Half molecule, half atom: a lower bound for (p, p, μ⁻)

With rounded mass ratios and Coulomb forces alone, (p, p, μ⁻) has masses 9, 9 and 1 and charges 1, 1 and −1. In the 3D continuum (ħ = 1),
H = p₁²/18 + p₂²/18 + p₃²/2 + 1/r₁₂ − 1/r₁₃ − 1/r₂₃.
E is the bottom of the spectrum at zero total momentum, with no exchange symmetry imposed.

Final and intermediate bounds are rounded outwards (lower ones down, upper ones up), with their coefficients and those of P rounded in the safe direction. Gaps come from the printed bounds.

1. The split. H is the sum of a molecule with 1 and 2 fixed and an atom with 3 fixed, so E is at least the sum of their lowest energies:
H′ = p₃²/2 + 0.9(1.05/r₁₂ − 1/r₁₃ − 1/r₂₃),
H″ = p₁²/18 + p₂²/18 + 0.055/r₁₂ − 1/(10r₁₃) − 1/(10r₂₃).
By scaling, H′ is at least 0.9² times the least value of ε + 1.05/R, where ε is the lowest level of h = −∇²/2 − 1/r₁ − 1/r₂ with centres R apart.

2. The molecule at a few distances. Put ξ = (r₁ + r₂)/R, η = (r₂ − r₁)/R, x = η² and ψ = (ξ + c)^σ·e^(−pξ)P(x), with σ = 2R/(2p) − 1. Then hψ/ψ + 2p²/R² = (GP/P − f)/(2r₁r₂), where y = 1/(ξ + c),
f = σ[2pc + σ + 1 − 2(p(c² − 1) + cσ)y + (σ − 1)(c² − 1)y²] and GP = (1 − x)(p²P − 2P′ − 4xP″) + 4xP′.
By Barta's inequality, P > 0 and GP ≥ P·max f prove that h is at least −2p²/R². P comes from the power series, and a polynomial is nonnegative on [0, 1] if its coefficients' running sums are.
R = 1.3, p = 1.07: σ = 2.6/2.14 − 1 ≈ 0.21495, and c = 0.9 gives f ≤ 0.676 + 0.005y + 0.033y² ≤ 0.688 for 0 < y ≤ 1/1.9. P = 1 + 0.22x has GP − 0.688P = 0.0169 + 0.275618x − 0.251878x² ≥ 0. So R²ε ≥ −2.2898.
R = 2.3, p = 1.66: σ = 4.6/3.32 − 1 ≈ 0.38554, and c = 0.9 gives f ≤ 1.687 − 0.024y + 0.046y² ≤ 1.688 for 0 < y ≤ 1/1.9. P = 1 + 0.53x + 0.08x² has GP − 1.688P = 0.0076 + 0.030228x + 0.22494x² − 0.220448x³ ≥ 0. So R²ε ≥ −5.5112.
R = 4.3, p = 2.68: σ = 8.6/5.36 − 1 ≈ 0.60448, and c = 0.9 gives f ≤ 3.886 − 0.042y + 0.046y² ≤ 3.886 for 0 < y ≤ 1/1.9. P = 1 + 1.64x + 0.67x² + 0.12x³ has GP − 3.886P = 0.0164 + 0.023696x + 0.229452x² + 0.62336x³ − 0.861888x⁴ ≥ 0. So R²ε ≥ −14.3648.
R = 9, p = 4.99: σ = 18/9.98 − 1 ≈ 0.80361, and c = 0.92 gives f ≤ 8.828 + 0.044y + 0.025y² ≤ 8.858 for 0 < y ≤ 1/1.92. P = 1 + 8.021x + 12.65x² + 8.543x³ + 3.23x⁴ + 0.796x⁵ has GP − 8.858P = 0.0001 + 0.0995841x − 0.0811371x² − 0.0126047x³ + 0.0144287x⁴ + 19.9021886x⁵ − 19.8204796x⁶ ≥ 0. So R²ε ≥ −49.8002.

3. Between them. R²ε is concave, since in units of R the operator R²h is linear in R. So it lies above its chords, and for U = ε + 1.05/R:
R ≤ 0.75: the united atom gives R²ε ≥ −2R², and U ≥ −0.6.
0.75 to 1.3: R²ε ≥ 0.463 − 2.118R, so U ≥ 0.463/R² − 1.068/R ≥ −0.616, with the minimum at R ≈ 0.867.
1.3 to 2.3: R²ε ≥ 1.898 − 3.222R, so U ≥ 1.898/R² − 2.172/R ≥ −0.622, with the minimum at R ≈ 1.75.
2.3 to 4.3: R²ε ≥ 4.670 − 4.427R, so U ≥ 4.670/R² − 3.377/R ≥ −0.611, with the minimum at R ≈ 2.77.
4.3 to 9: R²ε ≥ 18.057 − 7.540R, so U ≥ 18.057/R² − 6.49/R ≥ −0.584, with the minimum at R ≈ 5.56.
R ≥ 9: ε rises with R (Lieb and Simon), so U ≥ −49.8002/9² ≥ −0.615.
So H′ ≥ −0.9²·0.622 ≥ −0.5039.

4. The atom. Without 0.055/r₁₂ the ground state is exp(−0.9r₁₃ − 0.9r₂₃), at −0.045 − 0.045 = −0.09, and the next level is 0.03375 higher. The bare ground state has ⟨r₁₂⟩ = 35/(16·0.9) = 175/72, so by Cauchy–Schwarz 0.055/r₁₂ is at least 0.055/(175/72) times its projector. That lifts this one state and leaves the next level where it is.
H″ ≥ −0.09 + min(0.055/(175/72), 0.03375) ≥ −0.0674. Together, E ≥ −0.5039 − 0.0674 = −0.5713.

5. Bazley's bound on the whole of H. With p₃² dropped, the bare state exp(−9r₁₃ − 9r₂₃) has ⟨r₁₂⟩ = 35/144, and the same projection gives E ≥ −9 + min(1/(35/144), 27/8) = −5.625.

6. A trial state. Any state's mean energy bounds E from above. Put r₁₂ = x + y, r₁₃ = x + z, r₂₃ = y + z, with volume r₁₂r₁₃r₂₃ dx dy dz. For the weight exp(−αx − βy − γz), let Π = αβγ. In units of 1/Π³, the overlap (the integral of 1) is 2(α + β + γ)(αβ + αγ + βγ) − 4Π, and the integral of 1/r₁₂ is 2α²β² + (α + β + γ)Π. By parts, ψ = e^(−F) has ⟨p²⟩ = ⟨∇²F⟩/2. Between two exponentials with exponents a, b and a′, b′ at a particle, its p² gives (a + b)(a′ + b′) − (ab′ + a′b)(1 − cos θ), with θ the angle there, and the integral of 1 − cos θ₁ is 4α²(β + γ). Take ψ = φ + χ, with φ = exp(−r₁₂ − 9r₁₃ − 2r₂₃) and χ = exp(−r₁₂ − 2r₁₃ − 9r₂₃).
φ² has (α, β, γ) = (20, 6, 22), Π = 2640 and overlap 2·48·692 − 4·2640 = 55872. 1/r₁₂ gives 2·120² + 126720 = 155520, 1/r₁₃ gives 2·440² + 126720 = 513920 and 1/r₂₃ gives 2·132² + 126720 = 161568.
Then p₁² gives 155520 + 9·513920 = 4780800, p₂² gives 155520 + 2·161568 = 478656 and p₃² gives 9·513920 + 2·161568 = 4948416. The kinetic energy is (1/18)·4780800 + (1/18)·478656 + (1/2)·4948416 = 2766400 and the net attraction is −155520 + 513920 + 161568 = 519968.
φχ has (α, β, γ) = (13, 13, 22), Π = 3718 and overlap 2·48·741 − 4·3718 = 56264. 1/r₁₂ gives 2·169² + 178464 = 235586, 1/r₁₃ gives 2·286² + 178464 = 342056 and 1/r₂₃ gives 2·286² + 178464 = 342056. The three 1 − cos θ give 23660, 23660 and 50336.
Then p₁² gives 30·56264 − 11·23660 = 1427660, p₂² gives 30·56264 − 11·23660 = 1427660 and p₃² gives 121·56264 − 85·50336 = 2529384. The kinetic energy is (1/18)·1427660 + (1/18)·1427660 + (1/2)·2529384 = 12809888/9 and the net attraction is −235586 + 342056 + 342056 = 448526.
χ² mirrors φ², so φχ counts with the relative weight (120/169)³ ≈ 0.3580005. The sums are about 76014.5 for the norm, 3275950 for the kinetic energy and 680541 for the attraction.
Multiplying the exponents by λ gives ⟨H⟩ ≤ 43.097λ² − 8.9527λ. At λ ≈ 0.1039, E ≤ −8.9527²/(4·43.097) ≤ −0.4649.

Result: −0.5713 ≤ E ≤ −0.4649. Relative to the trial state's total binding, 0.4649, the gaps are 22.9% (molecule plus atom) and 1110% (Bazley). A large basis gives −0.4951 (uncertified), 0.0762 above the lower bound and 0.0302 below the upper.